Choosing N-representability conditions beyond P, Q and G: 6 electrons in 8 orbitals of the molecule [CH]#[Ga]

The molecule CHGa (SMILES [CH]#[Ga]). It lies in the xy plane. Bond lengths in Å: C–Ga 1.89; C–H 1.12. We keep 6 electrons in 8 localized RHF/def2-SVP orbitals, and freeze the other 32. Filled in the mean field: 1 = σ(C–H), 2 = σ(C–Ga), 3 = πz(C–Ga). Empty: 4 = p(Ga), 5 = πz*(C–Ga), 6 = p(C), 7 = σ*(C–Ga), 8 = σ*(C–H).

H = Σ h_pq E_pq + ½ Σ (pq|rs)(E_pq E_rs − δ_qr E_ps), where E_pq = a_p†a_q + b_p†b_q, and a and b annihilate up and down electrons. Our bounds are for this finite model, defined by these rounded integrals, with h_pq = h_qp, (pq|rs) = (qp|rs) = (rs|pq) and all others zero. Repulsion integrals under 15 were replaced by their mean field. All energies are in millihartree.
h11 = −2938, h22 = −2809, h33 = −2383, h44 = −1336, h55 = −1550, h66 = −2606, h77 = −1502, h88 = −2110, h12 = −214, h14 = −135, h18 = −331, h26 = 93, h27 = −415, h28 = −14, h35 = −479, h46 = −73, h47 = 30, h48 = 17, h67 = 8, h68 = −16, h78 = −7
(11|11) = 681, (11|22) = 389, (11|33) = 415, (11|44) = 221, (11|55) = 267, (11|66) = 479, (11|77) = 264, (11|88) = 625, (22|22) = 585, (22|33) = 454, (22|44) = 249, (22|55) = 310, (22|66) = 518, (22|77) = 368, (22|88) = 416, (33|33) = 439, (33|44) = 235, (33|55) = 301, (33|66) = 452, (33|77) = 308, (33|88) = 411, (44|44) = 320, (44|55) = 272, (44|66) = 234, (44|77) = 280, (44|88) = 216, (55|55) = 308, (55|66) = 302, (55|77) = 291, (55|88) = 266, (66|66) = 597, (66|77) = 327, (66|88) = 482, (77|77) = 331, (77|88) = 274, (88|88) = 629
(13|13) = 30, (16|16) = 37, (18|18) = 151, (23|23) = 70, (25|25) = 17, (26|26) = 80, (27|27) = 71, (28|28) = 33, (35|35) = 73, (36|36) = 22, (37|37) = 16, (38|38) = 18, (45|45) = 15, (47|47) = 19, (57|57) = 20, (67|67) = 19, (68|68) = 29
(11|12) = 33, (11|14) = 62, (11|26) = −16, (11|27) = 71, (11|28) = 47, (11|35) = 110, (11|67) = −27, (22|14) = 16, (22|18) = 102, (22|26) = −28, (22|27) = 117, (22|28) = −48, (22|35) = 102, (22|67) = −27, (22|78) = −33, (33|12) = 19, (33|14) = 21, (33|18) = 82, (33|26) = −17, (33|27) = 78, (33|35) = 98, (33|67) = −22, (44|26) = −27, (44|27) = −19, (44|35) = −22, (55|18) = 42, (55|26) = −20, (66|12) = 28, (66|14) = 31, (66|18) = 118, (66|27) = 114, (66|35) = 121, (66|48) = 16, (66|67) = −27, (66|78) = −18, (77|18) = 48, (77|26) = −32, (77|27) = 22, (77|28) = −22, (77|35) = 16, (88|12) = 21, (88|14) = 55, (88|27) = 86, (88|28) = 33, (88|35) = 111, (88|67) = −26
(12|18) = 17, (12|28) = 17, (13|15) = 16, (13|23) = 25, (13|38) = 19, (14|35) = 17, (15|23) = 15, (16|26) = 32, (16|68) = 29, (18|27) = 36, (18|35) = 40, (18|48) = 21, (23|25) = 28, (23|38) = 16, (23|57) = 27, (26|67) = 28, (26|68) = 24, (27|28) = −16, (27|35) = 56, (27|78) = −15

How cheaply can we bound the energy E of the lowest singlet to within 0.7? The variational 2-RDM (two-electron reduced density matrix) lower bound, or bootstrap, is a semidefinite program. Its unknowns are the one- and two-body moments (expectation values), and it minimizes ⟨H⟩ under conditions that the true state meets. The moments that it finds, the minimizer, need not be those of any state. They can be taken real, and averaged over spin rotations and the changes of orbitals' signs that leave H unchanged. We start with the sum rules ⟨N⟩ = 6, ⟨E_pq N⟩ = 6⟨E_pq⟩ and ⟨S²⟩ = 0, and with ⟨O†O⟩ ≥ 0 for every O that removes two electrons (the P condition), adds two (Q) or moves one (G). At each step we try further conditions, going on to larger ones, up to a limit, if none gains much. We shortlist them by their results, and from that list keep the cheapest that meets the target, or else the cheapest that gains at least two thirds as much as the best.

For orbital 1, say, α1 = a1†a1, β1 = b1†b1, α1′ = 1 − α1, n1 = E11, m1 = 2 − n1, q1 = n1 − 1, S1 is its spin, and z1, s1 and d1 project on zero, single and double occupation. A configuration lists the number of electrons in each orbital. The upper bound comes from a trial state, here the lowest singlet eigenvector, at −9787.56. Its main configurations, with their weights rounded down, are 22100100 72.0%, 22110000 14.9%, 22100010 7.6%, 21100200 0.64%, 21100110 0.59%, 22001100 0.58%. Numbers are computed in floating point unless they are called proved. Proved bounds are rounded outwards. Unproved energies and gains can be off by 1 in their last digit, as we round them so that they add up. Working uses the printed numbers, an expectation value given without working uses the unrounded moments, and a 0 may be a small number rounded.

Step 1. P, Q and G give −9803.93, which leaves a gap of 16.37. We show a few of the moments, rounded, in units of 10⁻⁴. We mostly pick ones that differ a lot from the trial state's, or that a test below depends on.
moment | meaning | trial state | minimizer
d8 | σ*(C–H) doubly occupied | 83 | 130
q3 | excess electrons in πz(C–Ga) | −156 | 1649
s3 | πz(C–Ga) singly occupied | 9797 | 7148
S3·S6 | spin correlation of πz(C–Ga) and p(C) | −5488 | −3950
S7·S8 | spin correlation of σ*(C–Ga) and σ*(C–H) | −2 | −37
E53² | a pair from πz(C–Ga) to πz*(C–Ga) | 0 | −923
E81² | a pair from σ(C–H) to σ*(C–H) | −1753 | −2127
Against the trial state, the minimizer changes the terms of H that move no electrons by +11.7. Among the others, it saves most on moving a pair from πz(C–Ga) to πz*(C–Ga) (−6.7), then a pair from σ(C–H) to σ*(C–H) (−5.6), then a pair from σ(C–Ga) to p(C) (−4.4).

Erdahl's T1 condition is ⟨O†O + OO†⟩ ≥ 0 for any sum O of products of three annihilators. The three-body terms cancel. T2 is like T1, but for products of a creator followed by two annihilators. The negative eigenvalues of the whole T1 matrix, over spin orbitals, add up to −2624 in those units, with most weight on products of the orbitals 236 (10%), 235 (7%), 138 (6%) and 178 (5%). Those of T2 add up to −17339, led by 2†18 (3%), 2†26 (2%), 5†36 (2%) and 2†23 (2%).

To find the numbered tests, we scan thousands of simple inequalities at the minimizer, and pick a few that it breaks, favouring short ones with a large estimated gain. For contrast, we sometimes add one that it meets.

(1) This tests the amplitude for moving an electron from σ*(C–Ga) to σ*(C–H) with the T2 operators u = b8†a7a8, v = b1†a2a8 and w = b7†a7a8, writing (u,v) for ⟨u†v + vu†⟩.
(u,u) = ⟨α7α8β8′ + α7′α8′β8⟩ = ⟨½ n8 − d8 + ⅔ S7·S8⟩ = ½(307) − 130 + ⅔(−37) ≈ −1.2, which is already impossible
(v,v) = ⟨β1′α2α8 + β1α2′α8′⟩ = ⟨½ m2 − ¼ m1m2 + ¼ m1n8 − ¼ m2n8 + ⅓ S1·S2 + ⅓ S1·S8 + ⅓ S2·S8⟩ = ½(564) − ¼(380) + ¼(559) − ¼(267) + ⅓(−1) + ⅓(−16) + ⅓(4) ≈ 256
(w,w) = ⟨α7β7′α8 + α7′β7α8′⟩ = ⟨½ n7 − d7 + ⅔ S7·S8⟩ = ½(961) − 45 + ⅔(−37) ≈ 411
(u,v) = ⟨−a2†b8†b1a7⟩ = ⟨−⅙ E21E87 − ⅓ E81E27⟩ = −⅙(−148) − ⅓(219) ≈ −48
(u,w) = ⟨b8†b7 − b8†b7α7 − b8†b7α8⟩ = ⟨½ E87 − ½ E87n8 − ½ n7E87⟩ = ½(103) − ½(7) − ½(−26) = 61
(v,w) = ⟨−a2†b7†b1a7⟩ = ⟨−⅙ E21n7 − ⅓ E71E27⟩ = −⅙(57) − ⅓(−31) ≈ 0.8
For O = 6u + v − w, (O,O) = 36(−1.2) + 256 + 411 + 12(−48) − 12(61) − 2(0.8) ≈ −686, which is impossible. The trial state gives 491.

(2) Let T = S1 + S4 + S8, the spin of σ(C–H), p(Ga) and σ*(C–H), and X = s4 − s1 − s8. If just 4 is singly occupied, X = 1 and a spin is left over, so T² ≥ ¾. Otherwise X ≤ 0. So T² ≥ ¾X.
⟨T² − ¾X⟩ = ⟨(3/2) s1 + (3/2) s8 + 2 S1·S4 + 2 S1·S8 + 2 S4·S8⟩ = (3/2)(61) + (3/2)(47) + 2(−35) + 2(−16) + 2(−9) = 42, so it holds. The trial state gives 132.

T2′ extends T2 by letting each of its two squares add its own single annihilators, on any of the same orbitals, to O. Braces limit O to some orbitals. Three sets in braces give the orbitals for each of O's three factors. Doublet or quartet limits O to that spin. We can ask that a few orbitals have a positive reduced density matrix, with only the electron numbers and spins that the other orbitals can complete. Its higher moments are new unknowns, shared with any other condition on those orbitals.
A condition's cost is its number of Lagrange multipliers: one for an equation or inequality, and r(r + 1)/2 for each spin block with r rows, which makes 6304 for P, Q and G. Its least eigenvalue is that of its matrix at the current minimizer, in the moments' units, with a row for each distinct product of operators. Its gain is the rise in the bound when we add it and solve again. A density matrix has a row for each allowed state. Higher moments are chosen to make the least eigenvalue as large as possible, even where kept conditions share them.
To search for good orbitals for a type of condition, we estimate the gains of many choices, solve with up to three of the most promising, and list the best. Other candidates may just take the orbitals of a numbered test. In all we solve with 11 conditions, and list 8.
condition | cost | least eigenvalue | gain
(2) alone | 1 | – | 0.00
(1) with any coefficients | 6 | −18 | 0.21
density matrices of all pairs | 420 | −2.4 | 0.06
T1 on {1,2}{6,8}{1,4,7,8} | 484 | −41 | 0.43
T2′ on {1,2,8} | 606 | −52 | 0.84
T1 on {1,2,6,7,8} | 875 | −56 | 0.99
density matrix of {1,2,7,8} | 902 | −2.2 | 4.57
quartet T2 on {1,2,6,7,8} | 1275 | −69 | 3.29
We keep the density matrix of {1,2,7,8}, and the gap falls to 11.80.

Step 2.
moment | meaning | trial state | minimizer
n6 | electrons in p(C) | 7716 | 6002
q3 | excess electrons in πz(C–Ga) | −156 | 1909
s3 | πz(C–Ga) singly occupied | 9797 | 6950
z2 | σ(C–Ga) empty | 60 | 185
E53² | a pair from πz(C–Ga) to πz*(C–Ga) | 0 | −977

The negative eigenvalues of T1 add up to −1768, led by 236 (10%), 235 (10%), 267 (6%) and 138 (6%). Those of T2 add up to −11330, led by 2†26 (3%), 5†36 (3%), 2†23 (2%) and 6†18 (2%).

(3) This tests the amplitude for moving an electron from σ(C–Ga) to σ*(C–Ga) with the T2 operators u = b2†a2a7, v = b2†a2a6 and w = b6†a2a6.
(u,u) = ⟨α2β2′α7 + α2′β2α7′⟩ = ⟨½ m2 − z2 + ⅔ S2·S7⟩ = ½(525) − 185 + ⅔(−85) ≈ 20.8
(v,v) = ⟨α2β2′α6 + α2′β2α6′⟩ = ⟨½ m2 − z2 + ⅔ S2·S6⟩ = ½(525) − 185 + ⅔(10) ≈ 84
(w,w) = ⟨α2α6β6′ + α2′α6′β6⟩ = ⟨½ n6 − d6 + ⅔ S2·S6⟩ = ½(6002) − 299 + ⅔(10) ≈ 2709
(u,v) = ⟨−a7†a6α2′ + a7†a6β2′⟩ = ⟨⅙ E76m2 − ⅓ E72E26⟩ = ⅙(138) − ⅓(91) ≈ −7.3
(u,w) = ⟨−a7†b6†b2a6⟩ = ⟨−⅙ E72n6 − ⅓ E62E76⟩ = −⅙(−454) − ⅓(−597) ≈ 275
(v,w) = ⟨b6†b2α2′ − b6†b2α6⟩ = ⟨−½ E62n6 + ½ E62m2⟩ = −½(−702) + ½(−58) = 322
For O = 6u + 3v − w, (O,O) = 36(20.8) + 9(84) + 2709 + 36(−7.3) − 12(275) − 6(322) = −1281, which is impossible. The trial state gives 2455.

Three-positivity is ⟨O†O⟩ ≥ 0 for every O with terms of degree one and three, with the three-body moments as new unknowns.
We solve with 24 conditions, and list 12. From a long list like this one we also drop some at random, but never the best of all.
condition | cost | least eigenvalue | gain
(3) with any coefficients | 6 | −28 | 0.16
T2′ on {2,6,7} | 606 | −68 | 0.78
T1 on {2,3,5,6,7} | 875 | −76 | 0.95
quartet T2 on {2,3,4,6,7} | 1275 | −82 | 0.89
quartet T2 on {1,2,6,7,8} | 1275 | −48 | 0.91
T1 on {3,5}{1,2,6}{2,4,6,7,8} | 1678 | −93 | 1.16
T1 on {2,5,6}{1,2,3,7}{1,4,5,6,7} | 3625 | −80 | 1.37
T2 on {2,5,6,7}†{2,3,6}{2,5,6,7} | 3906 | −82 | 1.12
three-positivity on {2,5,6,7} | 5732 | −56 | 1.39
T1 on {1,2,3,5,6,7,8} | 6958 | −87 | 2.13
T2′ on {2,3,4,5,6,7}†{2,3,7}{2,3,5,6} | 10263 | −150 | 1.96
T2′ on {2,3,5,6,7} | 10455 | −163 | 2.13
We keep T1 on {1,2,3,5,6,7,8}, and the gap falls to 9.67.

Step 3.
moment | meaning | trial state | minimizer
q3 | excess electrons in πz(C–Ga) | −156 | 1520
s3 | πz(C–Ga) singly occupied | 9797 | 7469
S3·S6 | spin correlation of πz(C–Ga) and p(C) | −5488 | −4055
E53² | a pair from πz(C–Ga) to πz*(C–Ga) | 0 | −815
E62² | a pair from σ(C–Ga) to p(C) | −352 | −884

The negative eigenvalues of T1 add up to −628, led by 124 (10%), 138 (6%), 224 (5%) and 128 (5%). Those of T2 add up to −7323, led by 5†36 (3%), 2†26 (2%), 5†35 (2%) and 6†27 (2%).

(4) W = S3·S8 − 3 S5·S8 vanishes unless σ*(C–H) has an unpaired electron. If only orbital 3 has one too, W ≥ −¾, and if only 5 has, W ≥ −¾. If both have, W is −½ in the quartet and ½ ± ½√13 in the doublets. So, rounding down, W ≥ −(11/8) s8.
⟨(11/8) s8 + S3·S8 − 3 S5·S8⟩ = (11/8)(62) + (−15) − 3(11) ≈ 37, so it holds. The trial state gives 67.

We solve with 9 conditions, and list 7.
condition | cost | least eigenvalue | gain
density matrix of {3,5,8} | 105 | 0.13 | 0.00
density matrices of all pairs | 420 | 0.71 | 0.00
quartet T2 on {1,2,4,6,7,8} | 4095 | −46 | 1.28
T1 on {1,2,3,4,6,7,8} | 6958 | −28 | 0.40
T2′ on {1,2,4,6,7} | 10455 | −51 | 0.67
all of T1 | 15792 | −49 | 1.54
quartet T2 | 25200 | −67 | 3.28
We keep quartet T2, and the gap falls to 6.39.

Step 4.
moment | meaning | trial state | minimizer
q3 | excess electrons in πz(C–Ga) | −156 | 1271
s3 | πz(C–Ga) singly occupied | 9797 | 7988
S3·S6 | spin correlation of πz(C–Ga) and p(C) | −5488 | −4376
E53² | a pair from πz(C–Ga) to πz*(C–Ga) | 0 | −609
E62² | a pair from σ(C–Ga) to p(C) | −352 | −774
Against the trial state, the minimizer changes the terms of H that move no electrons by +2.5. Among the others, it saves most on moving a pair from πz(C–Ga) to πz*(C–Ga) (−4.4), then a pair from σ(C–Ga) to p(C) (−3.4), then two electrons from σ(C–Ga) and πz(C–Ga) to πz*(C–Ga) and σ*(C–Ga) (−3.1).

The negative eigenvalues of T1 add up to −90, led by 227 (15%), 236 (10%), 118 (10%) and 235 (7%). Those of T2 add up to −998, led by 5†35 (4%), 5†36 (4%), 8†18 (3%) and 3†25 (2%).

condition | cost | least eigenvalue | gain
density matrices of all pairs | 420 | 0.34 | 0.00
T2′ on {2,3,5,6,7} | 10455 | −15 | 0.13
all of T1 | 15792 | −16 | 0.30
T2 on {1,2,3,4,5,6,7}†{3,4,5,6,7}{1,2,3,4,5,6,7} | 59640 | −27 | 0.63
We keep T2 on {1,2,3,4,5,6,7}†{3,4,5,6,7}{1,2,3,4,5,6,7}, and the gap falls to 5.76.

Step 5.
moment | meaning | trial state | minimizer
q3 | excess electrons in πz(C–Ga) | −156 | 1121
s3 | πz(C–Ga) singly occupied | 9797 | 8161
S3·S6 | spin correlation of πz(C–Ga) and p(C) | −5488 | −4478
E53² | a pair from πz(C–Ga) to πz*(C–Ga) | 0 | −479
E62² | a pair from σ(C–Ga) to p(C) | −352 | −708

The negative eigenvalues of T1 add up to −63, led by 227 (21%), 118 (12%), 168 (7%) and 224 (5%). Those of T2 add up to −665, led by 8†18 (5%), 5†18 (4%), 5†35 (3%) and 5†38 (2%).

condition | cost | least eigenvalue | gain
all of T1 | 15792 | −13 | 0.18
three-positivity on {1,2,4,7,8} | 21330 | −8.3 | 0.53
T2′ on {1,2,3,4,5,7} | 30201 | −36 | 0.37
We keep three-positivity on {1,2,4,7,8}, and the gap falls to 5.23.

Step 6.
moment | meaning | trial state | minimizer
q3 | excess electrons in πz(C–Ga) | −156 | 1142
s3 | πz(C–Ga) singly occupied | 9797 | 8156
S3·S6 | spin correlation of πz(C–Ga) and p(C) | −5488 | −4497
E53² | a pair from πz(C–Ga) to πz*(C–Ga) | 0 | −493
E62² | a pair from σ(C–Ga) to p(C) | −352 | −707

The negative eigenvalues of T1 add up to −54, led by 227 (23%), 168 (11%), 128 (7%) and 118 (6%). Those of T2 add up to −565, led by 5†18 (5%), 8†18 (4%), 5†35 (4%) and 2†26 (2%).

(5) An odd number of electrons in σ(C–Ga), πz(C–Ga), πz*(C–Ga) and σ*(C–Ga) leaves a net spin. With Y = m2 − q3 − n5 − n7 and T = S2 + S3 + S5 + S7, Y + 2Tz is odd, so its square is at least 1, and averaging over rotations gives 3Y² + 4T² ≥ 3.
⟨Y²⟩ = ⟨1 + m2 + n5 + n7 + 2 z2 − s3 + 2 d5 + 2 d7 − 2 m2q3 − 2 m2n5 − 2 m2n7 + 2 q3n5 + 2 q3n7 + 2 n5n7⟩ = 2427
⟨T²⟩ = ⟨¾ s2 + ¾ s3 + ¾ s5 + ¾ s7 + 2 S2·S3 + 2 S2·S5 + 2 S2·S7 + 2 S3·S5 + 2 S3·S7 + 2 S5·S7⟩ = 5712
⟨3Y² + 4T² − 3⟩ = 3(2427) + 4(5712) − 30000 = 129, so it holds. The trial state gives 351.

We solve with 5 conditions, and list 4.
condition | cost | least eigenvalue | gain
density matrices of all pairs | 420 | 0.42 | 0.00
three-positivity on {1,2,3,5} | 5732 | −8.9 | 0.11
all of T1 | 15792 | −13 | 0.16
T2′ on {1,2,3,4,5,7} | 30201 | −35 | 0.35
We keep T2′ on {1,2,3,4,5,7}, and the gap falls to 4.88.

Step 7.
moment | meaning | trial state | minimizer
q3 | excess electrons in πz(C–Ga) | −156 | 1147
s3 | πz(C–Ga) singly occupied | 9797 | 8083
S3·S6 | spin correlation of πz(C–Ga) and p(C) | −5488 | −4456
E53² | a pair from πz(C–Ga) to πz*(C–Ga) | 0 | −472
E62² | a pair from σ(C–Ga) to p(C) | −352 | −696
Against the trial state, the minimizer changes the terms of H that move no electrons by +0.5. Among the others, it saves most on moving a pair from πz(C–Ga) to πz*(C–Ga) (−3.4), then a pair from σ(C–Ga) to p(C) (−2.8), then two electrons from σ(C–Ga) and πz(C–Ga) to πz*(C–Ga) and σ*(C–Ga) (−2.2).

The negative eigenvalues of T1 add up to −59, led by 227 (22%), 168 (10%), 128 (9%) and 118 (6%). Those of T2 add up to −477, led by 5†18 (4%), 8†18 (3%), 2†26 (2%) and 7†27 (2%).

condition | cost | least eigenvalue | gain
T2′ on {1,2,6,7,8} | 10455 | −5.9 | 0.05
all of T1 | 15792 | −12 | 0.16
three-positivity on {1,2,6,7,8} | 21330 | −9.2 | 0.61
We keep three-positivity on {1,2,6,7,8}, and the gap falls to 4.27.

In one more step we solve with 2 conditions, but the one that we would keep narrows the gap by only 7%. We stop without it.

These seven additions cost 165561, and fall short of the target. Leaving out each addition in turn would lose 0.02, 0.03, 0.55, 0.21, 0.45, 0.32 and 0.61. For comparison, P, Q and G would leave 10.12 with all of T1 at a cost of 15792, or 0.60 with all of T2′ at a cost of 164856.

For the conditions that we kept, the Lagrange multipliers write H as a constant plus terms with nonnegative expectation values (a sum-of-squares certificate, too long to print). Rounding them and the trial state, checking in exact arithmetic and rounding the result outwards proves −9791.84 ≤ E ≤ −9787.56.
Evaluating the certificate in the trial state shows where the remaining gap is, rounded so as to add up: 0.34 in P, 0.15 in Q, 0.80 in G, 0.03 in the density matrix of {1,2,7,8}, 0.13 in T1 on {1,2,3,5,6,7,8}, 0.98 in quartet T2, 0.68 in T2 on {1,2,3,4,5,6,7}†{3,4,5,6,7}{1,2,3,4,5,6,7}, 0.33 in three-positivity on {1,2,4,7,8}, 0.41 in T2′ on {1,2,3,4,5,7} and 0.42 in three-positivity on {1,2,6,7,8}.